Beyond T2 with three-electron density matrices: HSiC⁻, (8e, 7o)

The model geometry is linear, with these bond lengths in Å: Si–C 1.69; Si–H 1.52. H is the Coulomb Hamiltonian of 8 electrons in the 7 natural orbitals of a ¹A₁ CASSCF/def2-SVP solution, with 7 inner orbitals (5 a₁, 1 b₁, 1 b₂) kept full. This finite model is defined by its integrals in double precision, and its lower bounds say nothing about the continuum.

Orbitals (C2v labels; main atomic weights):
1 (a₁): σ(Si–C); C 2s 66%, Si 3p 28%
2 (a₁): σ(Si–C); C 2p 56%, Si 3s 24%
3 (b₁), 4 (b₂): π(Si–C); Si 3p 55%, C 2p 44%
5 (b₁), 6 (b₂): π*(Si–C); C 2p 56%, Si 3p 44%
7 (a₁): σ*(Si–C, Si–H); Si 3s 39%, C 2p 37%

The determinant Φ with occupations |2222000⟩ lies at −327.0222 hartree. E is H's lowest singlet eigenvalue, in millihartree (mEh) from there, and −E will be called the correlation energy. How much of the gap that the two-electron conditions leave do the four three-electron conditions close, and which of them matter?

Energy bounds are rounded outwards (lower ones down, upper ones up). The gaps and percentages that follow come from the printed numbers, except the last sentence's shares, which are rounded to add up to 100%.

⟨H⟩ is linear in the one- and two-electron density matrices (the moments), so its minimum under conditions that every state obeys is a lower bound, here certified in interval arithmetic. The minimizing moments are called the optimum. With annihilators a, occupations n = a†a and their total N, ⟨B†B⟩ ≥ 0 for any linear combination B of monomials aa (D), a†a† (Q) or a†a (G). For aaa (T1) or a†aa (T2), the three-electron terms cancel in ⟨B†B + BB†⟩ ≥ 0. The moments are spin-invariant, and obey the sum rules ⟨X(N − 8)⟩ = ⟨XS_z⟩ = 0 for X = 1 or a†a.

Full CI (142 ¹A₁ functions) gives a state Ψ with the leading weights |2222000⟩ 0.853, |2211110⟩ 0.023, |2202200⟩ 0.022, |2220020⟩ 0.022, |2112101⟩ 0.022, |2121011⟩ 0.022. Ψ proves E ≤ −131.2488 and is numerically exact, so a lower bound's gap to that is its own slack. With two-electron moments alone:
conditions | E ≥ | gap | gap over −E | seconds
DQG | −143.67 | 12.4212 | 9.5% | 0.2
DQG+T1 | −139.06 | 7.8112 | 6.0% | 0.3
DQG+T1+T2 | −132.902 | 1.6532 | 1.3% | 1.3

T1 and T2 each ask only that a sum of two squares be positive. With three-electron moments as further unknowns, each square can be held positive alone: ⟨B†B⟩ ≥ 0 for B of type aaa (D3) and a†a†a† (Q3), which add up to T1, and a†aa (E3) and a†a†a (F3), which add up to T2. The sum rules, now also with X = a†a†aa, tie the 56 electron triples to the 28 pairs. The unknowns grow from 209 to 2,027, and the new conditions are matrices of these sizes, by spatial symmetry.
operators | a₁ | a₂ | b₁ | b₂
D3, Q3, spin 1/2 | 32 | 24 | 28 | 28
D3, Q3, spin 3/2 | 7 | 12 | 8 | 8
E3, F3, spin 1/2 | 99 | 72 | 86 | 86
E3, F3, spin 3/2 | 39 | 36 | 36 | 36

Each line below adds some of them to DQG+T1+T2. An eigenvalue is the least value of a condition's mean square over B with coefficients of norm 1, and the last column has those below −10⁻⁵ of the conditions left out, at the optimum found. That optimum is uncertified. Its three-electron moments do not enter ⟨H⟩ and need not be unique, so one violated inequality can sometimes be mended at no cost, even where the whole condition cannot.
added | E ≥ | gap over −E | share of the DQG+T1+T2 gap closed | seconds | eigenvalues
D3 and Q3 | −132.895 | 1.3% | 0.4% | 12 | E3 −0.014, F3 −0.015
E3 | −131.843 | 0.45% | 64% | 15 | Q3 −0.00090, F3 −0.0017
F3 | −131.505 | 0.20% | 85% | 15 | D3 −0.00039, Q3 −0.00006, E3 −0.0012
E3 and F3 | −131.4189 | 0.13% | 90% | 19 | Q3 −0.00004
all four | −131.4157 | 0.13% | 90% | 22 | –

With D3 and Q3, the optimum violates F3, for example on orbitals 1, 2 [σ(Si–C)] and 5, 6 [π*(Si–C)]. Take B₁ = a†₅↑a†₆↑a₁↓, B₂ = a†₅↑a†₆↑a₂↓, B₃ = a†₁↑a†₆↑a₅↓ and B₄ = a†₁↑a†₅↑a₆↓.
rounded mean of | Ψ | optimum
B₁†B₁ = n₁↓(1−n₅↑)(1−n₆↑) = n₁↓ − n₁↓n₅↑ − n₁↓n₆↑ + n₁↓n₅↑n₆↑ | 0.8895 | 0.8824
B₂†B₂ = n₂↓(1−n₅↑)(1−n₆↑) | 0.8734 | 0.8655
B₃†B₃ = (1−n₁↑)n₅↓(1−n₆↑) | 0.0021 | 0.0016
B₄†B₄ = (1−n₁↑)(1−n₅↑)n₆↓ | 0.0021 | 0.0016
B₁†B₂ = (1−n₅↑)(1−n₆↑)a†₁↓a₂↓ | 0.0026 | 0.0035
B₁†B₃ = −(1−n₆↑)a†₁↑a†₁↓a₅↓a₅↑ | 0.0319 | 0.0325
B₁†B₄ = (1−n₅↑)a†₁↑a†₁↓a₆↓a₆↑ | −0.0319 | −0.0325
B₂†B₃ = −(1−n₆↑)a†₁↑a†₂↓a₅↓a₅↑ | 0.0249 | 0.0249
B₂†B₄ = (1−n₅↑)a†₁↑a†₂↓a₆↓a₆↑ | −0.0249 | −0.0249
B₃†B₄ = −(1−n₁↑)a†₅↑a†₅↓a₆↓a₆↑ | −0.0019 | −0.0007
For B = B₁ + B₂ − 12B₃ + 12B₄, the last column gives ⟨B†B⟩ = 0.8824 + 0.8655 + 144×0.0016 + 144×0.0016 + 2×0.0035 − 24×0.0325 − 24×0.0325 − 24×0.0249 − 24×0.0249 + 288×0.0007 = −0.3379, against 0.1937 in Ψ. T2 lets this pass, because the optimum's ⟨BB†⟩ is about 15, which makes up for it. Imposing this 4×4 block alone gains next to nothing.

With E3, the optimum violates F3, for example on orbitals 1, 2 [σ(Si–C)] and 3 [π(Si–C)]. Take B₁ = a†₁↑a†₂↑a₃↓ and B₂ = a†₁↑a†₃↑a₂↓.
rounded mean of | Ψ | optimum
B₁†B₁ = (1−n₁↑)(1−n₂↑)n₃↓ = n₃↓ − n₁↑n₃↓ − n₂↑n₃↓ + n₁↑n₂↑n₃↓ | 0.00015 | 0.00003
B₂†B₂ = (1−n₁↑)n₂↓(1−n₃↑) | 0.00018 | 0.00000
B₁†B₂ = −(1−n₁↑)a†₃↑a†₃↓a₂↓a₂↑ | −0.00007 | −0.00026
In the last column B₂ has a mean square of about zero, which by Cauchy–Schwarz leaves no room for such a cross term. For B = B₁ + B₂, ⟨B†B⟩ = 0.00003 + 0.00000 − 2×0.00026 = −0.00049, against 0.00019 in Ψ. T2 lets this pass, because the optimum's ⟨BB†⟩ is about 0.045, which makes up for it. Imposing this 2×2 block alone gains next to nothing.

The optima can be compared with Ψ. In this selection, n with no arrow counts both spins, and S is an orbital's spin.
rounded mean of | Ψ | all four | DQG+T1+T2 | DQG
n₁ | 1.988 | 1.988 | 1.988 | 1.980
n₂ | 1.913 | 1.912 | 1.910 | 1.900
n₃, n₄ | 1.890 | 1.889 | 1.885 | 1.873
n₅, n₆ | 0.116 | 0.117 | 0.121 | 0.135
n₇ | 0.087 | 0.087 | 0.090 | 0.103
a†₅↑a†₅↓a₃↓a₃↑ | −0.156 | −0.156 | −0.158 | −0.170
a†₇↑a†₇↓a₂↓a₂↑ | −0.106 | −0.106 | −0.107 | −0.091
a†₅↑a†₅↓a₂↓a₂↑ | −0.043 | −0.043 | −0.044 | −0.048
S₃·S₅ | −0.021 | −0.021 | −0.020 | −0.021
S₂·S₇ | −0.018 | −0.019 | −0.019 | −0.023

So −131.4157 ≤ E ≤ −131.2488. The three-electron conditions divide the gap by about 1.6532/0.1669 = 9.9, for 17 times the run time. What is left is the sum of the certificate's squares in Ψ. In the one found, before rounding, F3 holds 72%, E3 holds 25% and Q3 holds 3%.